Li²⁺ in an octant of a ball with a Robin wall: local-energy bounds

In atomic units, H = −½∇² − 3/r acts in the 3D continuum region r < 5, 0 < θ < π/2, 0 < φ < π/2, with ∂ψ/∂r = −½ψ at r = 5 and ψ = 0 on the flat part of the boundary. Bound E, the lowest level with the angular factor sin²θ cos θ sin 2φ, from both sides. Levels are counted within that sector.

Bounds are rounded outwards (lower ones down, upper ones up). Gaps come from the printed numbers.

The angular factor is an eigenfunction of the angular Laplacian with eigenvalue −12. Put r = 5x and write the radial function as r³ f(x). On 0 < x < 1,
  Hf = [−x f″ − 8f′ − 30f]/(50x).
The boundary condition is f′(1) = −(11/2)f(1). If f > 0 inside, E lies between the extremes of the local energy e = Hf/f (Barta). For e to stay finite, f needs f′(0) = −(15/4)f(0) (the cusp).

For f = a₀ + a₁x + a₂x² that means 15a₀ + 4a₁ = 0 and 11a₀ + 13a₁ + 15a₂ = 0, so f = 60 − 225x + 151x². It has a zero between 0 and 1/2, since f(1/2) = −59/4, and gives no bound.

Degree 5 allows:
  f = 124 − 465x + 799x² − 761x³ + 386x⁴ − 81x⁵,
  f′ = −465 + 1598x − 2283x² + 1544x³ − 405x⁴,
  f″ = 1598 − 4566x + 4632x² − 1620x³,
  50x·Hf = −432x − 1140x² + 5846x³ − 6720x⁴ + 2430x⁵,
  e = (−216 − 570x + 2923x² − 3360x³ + 1215x⁴)/(3100 − 11625x + 19975x² − 19025x³ + 9650x⁴ − 2025x⁵).
Expand both polynomials in x^j(1 − x)^(5 − j):
j | numerator | denominator | ratio
0 | −216 | 3100 | −0.070
1 | −1650 | 3875 | −0.426
2 | −1517 | 4475 | −0.339
3 | −171 | 2150 | −0.080
4 | −96 | 525 | −0.183
5 | −8 | 50 | −0.160
The denominators are positive, so f has no other zero and e is a weighted mean of the ratios. Rows 1 and 0, rounded outwards, prove −0.426 ≤ E ≤ −0.069. Subdivision sharpens that to −0.259 ≤ E ≤ −0.069, with e least near x = 0.51.

Degree 7 does better:
  f = 144 − 540x + 975x² − 1127x³ + 906x⁴ − 498x⁵ + 168x⁶ − 26x⁷,
  f′ = −540 + 1950x − 3381x² + 3624x³ − 2490x⁴ + 1008x⁵ − 182x⁶,
  f″ = 1950 − 6762x + 10872x² − 9960x³ + 5040x⁴ − 1092x⁵,
  50x·Hf = −1350x + 4560x² − 6054x³ + 2700x⁴ + 1836x⁵ − 2492x⁶ + 780x⁷,
  e = (−675 + 2280x − 3027x² + 1350x³ + 918x⁴ − 1246x⁵ + 390x⁶)/(3600 − 13500x + 24375x² − 28175x³ + 22650x⁴ − 12450x⁵ + 4200x⁶ − 650x⁷).
Expand both polynomials in x^j(1 − x)^(7 − j):
j | numerator | denominator | ratio
0 | −675 | 3600 | −0.1875
1 | −2445 | 11700 | −0.2090
2 | −3522 | 18975 | −0.1856
3 | −3210 | 17200 | −0.1866
4 | −1977 | 9700 | −0.2038
5 | −637 | 3300 | −0.1930
6 | −128 | 625 | −0.2048
7 | −10 | 50 | −0.2000
Rows 1 and 2 prove −0.2090 ≤ E ≤ −0.1856. Subdivision sharpens that to −0.2011 ≤ E ≤ −0.1875, with e least near x = 0.96.

The next level in the sector is Δ ≈ 0.733 higher. Polynomials fitted to flatten e about a numerical solution's energy, checked exactly, give:
degree | lower | upper | gap/Δ | seconds
4 | −0.44 | 0.05 | 0.67 | 0.007
6 | −0.205 | −0.189 | 0.022 | 0.009
8 | −0.19747 | −0.19724 | 3.1e-4 | 0.01
10 | −0.1973608 | −0.1973589 | 2.6e-6 | 0.02
13 | −0.19735984810 | −0.19735984738 | 9.8e-10 | 0.03

At E ≈ −0.1974 the eigenfunction's series begins 1 − 3.75x + 6.80x² − 8.03x³ + 7.00x⁴ − 4.82x⁵, and f/144 begins 1 − 3.75x + 6.77x² − 7.83x³ + 6.29x⁴ − 3.46x⁵. The printed f of degree 7 has ⟨r⟩ ≈ 3.779, against 3.784 for the eigenfunction (both uncertified). Its bounds are 0.019 Δ apart, while its mean energy is only 1.2e-5 Δ above E (from unrounded values).

The sector's lowest level of H + g/r is concave in g, with slope ⟨1/r⟩. Local-energy bounds put it above −0.16958 at g = 0.1, above −0.22530 at g = −0.1 and below −0.19735 at g = 0. The two chords give 0.2777 ≤ ⟨1/r⟩ ≤ 0.2795.